Weighted Anderson clusters for the spin-(½, 3/2, 3/2) Heisenberg double sawtooth chain

Each cell n ∈ ℤ has spins aₙ, bₙ and cₙ of lengths ½, 3/2 and 3/2 (ħ = 1), and

H = Σₙ [aₙ·bₙ + aₙ·cₙ + bₙ·aₙ₊₁ + cₙ·aₙ₊₁ + 2 aₙ·aₙ₊₁].

Bound the ground-state energy per cell, e, by sharing each coupling among its copies in a finite cluster, equally and then optimally.

Gaps come from the printed, rounded bounds.

If the translates of K add up to H, then e is at least K's lowest level. All bounds are verified and rounded outwards. On the consecutive sites a₁, b₁, c₁, a₂ (written a₁…a₂), equal shares give

K = a₁·b₁ + a₁·c₁ + b₁·a₂ + c₁·a₂ + 2 a₁·a₂.

For total spin 2, with a₁ + b₁ and a₁ + b₁ + c₁ of lengths (1, 3/2), (2, 3/2), (1, 5/2) or (2, 5/2), the matrix is [[−3/10, −3√3/5, 3/20, −3√7/20], [−3√3/5, 9/10, √3/20, −√21/20], [3/20, √3/20, −16/5, −3√7/10], [−3√7/20, −√21/20, −3√7/10, −7/5]]. The sectors of K begin at −1.5 for total spin 0 (2 multiplets), −2.5 for 1 (4), −3.5 for 2 (4), −1.5 for 3 (3) and 3.5 for 4 (1). So e ≥ −3.5.

On a₁…c₂, equal shares give

K = (1/2) (a₁·b₁ + a₂·b₂ + a₁·c₁ + a₂·c₂) + b₁·a₂ + c₁·a₂ + 2 a₁·a₂.

The lowest sectors of K begin at −2.723 for total spin 3 (37 multiplets), −2.955 for 4 (25), −3.191 for 5 (13) and −2.559 for 6 (5). So e ≥ −3.191.

The lowest multiplet has ⟨a₁·b₁⟩ = −0.98 and ⟨a₂·b₂⟩ = −0.81; ⟨a₁·c₁⟩ = −0.98 and ⟨a₂·c₂⟩ = −0.81. To first order, moving part of a positive coupling to a copy with a higher mean raises the level. Optimizing and rounding gives

K = 0.3 a₁·b₁ + 0.7 a₂·b₂ + 0.3 a₁·c₁ + 0.7 a₂·c₂ + b₁·a₂ + c₁·a₂ + 2 a₁·a₂.

The lowest sectors of K begin at −2.459 for total spin 3, −2.806 for 4, −3.152 for 5 and −3.148 for 6. So e ≥ −3.152.

Matrix-product states of bond dimension χ give e ≤ −2.954 (χ = 2), −3.067 (χ = 4) and −3.069 (χ = 8 to 48). For 7 of the 11 clusters tried, picked by their results, the table has the lower bound with equal shares, that level's total spin, and the bound with optimized shares. A gap is the distance to −3.069 as a fraction of |e| ≈ 3.069.

cluster | spins | states | equal shares | total spin | gap | optimized | gap | time
a₁…a₂ | 4 | 64 | −3.5 | 2 | 14% | −3.5 | 14% | 0.01 s
a₁…b₂ | 5 | 256 | −3.400 | 7/2 | 11% | −3.395 | 11% | 0.04 s
a₁…c₂ | 6 | 1024 | −3.191 | 5 | 4.0% | −3.152 | 2.7% | 0.04 s
a₁…a₃ | 7 | 2048 | −3.293 | 9/2 | 7.3% | −3.084 | 0.49% | 0.09 s
b₁…b₃ | 7 | 4096 | −3.211 | 13/2 | 4.6% | −3.136 | 2.2% | 0.2 s
c₁…c₃ | 7 | 4096 | −3.211 | 13/2 | 4.6% | −3.136 | 2.2% | 0.2 s
a₁…b₃ | 8 | 8192 | −3.238 | 6 | 5.5% | −3.084 | 0.49% | 1 s

So −3.084 ≤ e ≤ −3.069. The lower bound comes from the row a₁…a₃, by a separate certificate that is not printed. The cluster b₁…b₃, which cuts a₁·b₁, a₁·c₁, a₁·a₂ on the left and a₃·c₃, b₃·a₄, a₃·a₄ on the right, leaves an optimized gap of 0.067, which is 4.5 times the 0.015 of a₁…a₃, which cuts b₀·a₁, c₀·a₁, a₀·a₁ on the left and a₃·b₃, a₃·c₃, a₃·a₄ on the right. On a₁…a₃ optimizing gains 0.209. With the rest kept equal, reweighting aₙ·bₙ, aₙ·cₙ, bₙ·aₙ₊₁ and cₙ·aₙ₊₁ alone recovers over 99.9% of the unrounded gain; aₙ·aₙ₊₁ alone, under 0.1%.

On a₁…a₃, the rounded shares below, listed from left to right, prove e ≥ −3.102. This cluster's −3.084 in the table above uses the shares before rounding. At the optimum, some state of the lowest level gives all copies of a term one mean. The means are uncertified.

term | copies' means at equal shares | new shares | common mean at the optimum | trial state
aₙ·bₙ | −1.00, −0.85 | 0.14, 0.86 | −0.849 | −0.862
aₙ·cₙ | −1.00, −0.85 | 0.14, 0.86 | −0.849 | −0.862
bₙ·aₙ₊₁ | −0.85, −1.00 | 0.86, 0.14 | −0.849 | −0.862
cₙ·aₙ₊₁ | −0.85, −1.00 | 0.86, 0.14 | −0.849 | −0.862
aₙ·aₙ₊₁ | 0.20, 0.20 | 1, 1 | 0.157 | 0.190

With coupling J on aₙ·aₙ₊₁, the cluster a₁…c₂ has these rounded best shares. The upper bounds use χ ≤ 16.

J | equal-share bound | shares of aₙ·bₙ | aₙ·cₙ | e ≥ | e ≤
0.5 | −3.529 | 0.1, 0.9 | 0.1, 0.9 | −3.390 | −3.374
1 | −3.410 | 0.15, 0.85 | 0.15, 0.85 | −3.288 | −3.268
3 | −3.108 | 0.6, 0.4 | 0.6, 0.4 | −3.071 | −2.895
4 | −3.644 | 1, 0 | 1, 0 | −3.00001 | −2.785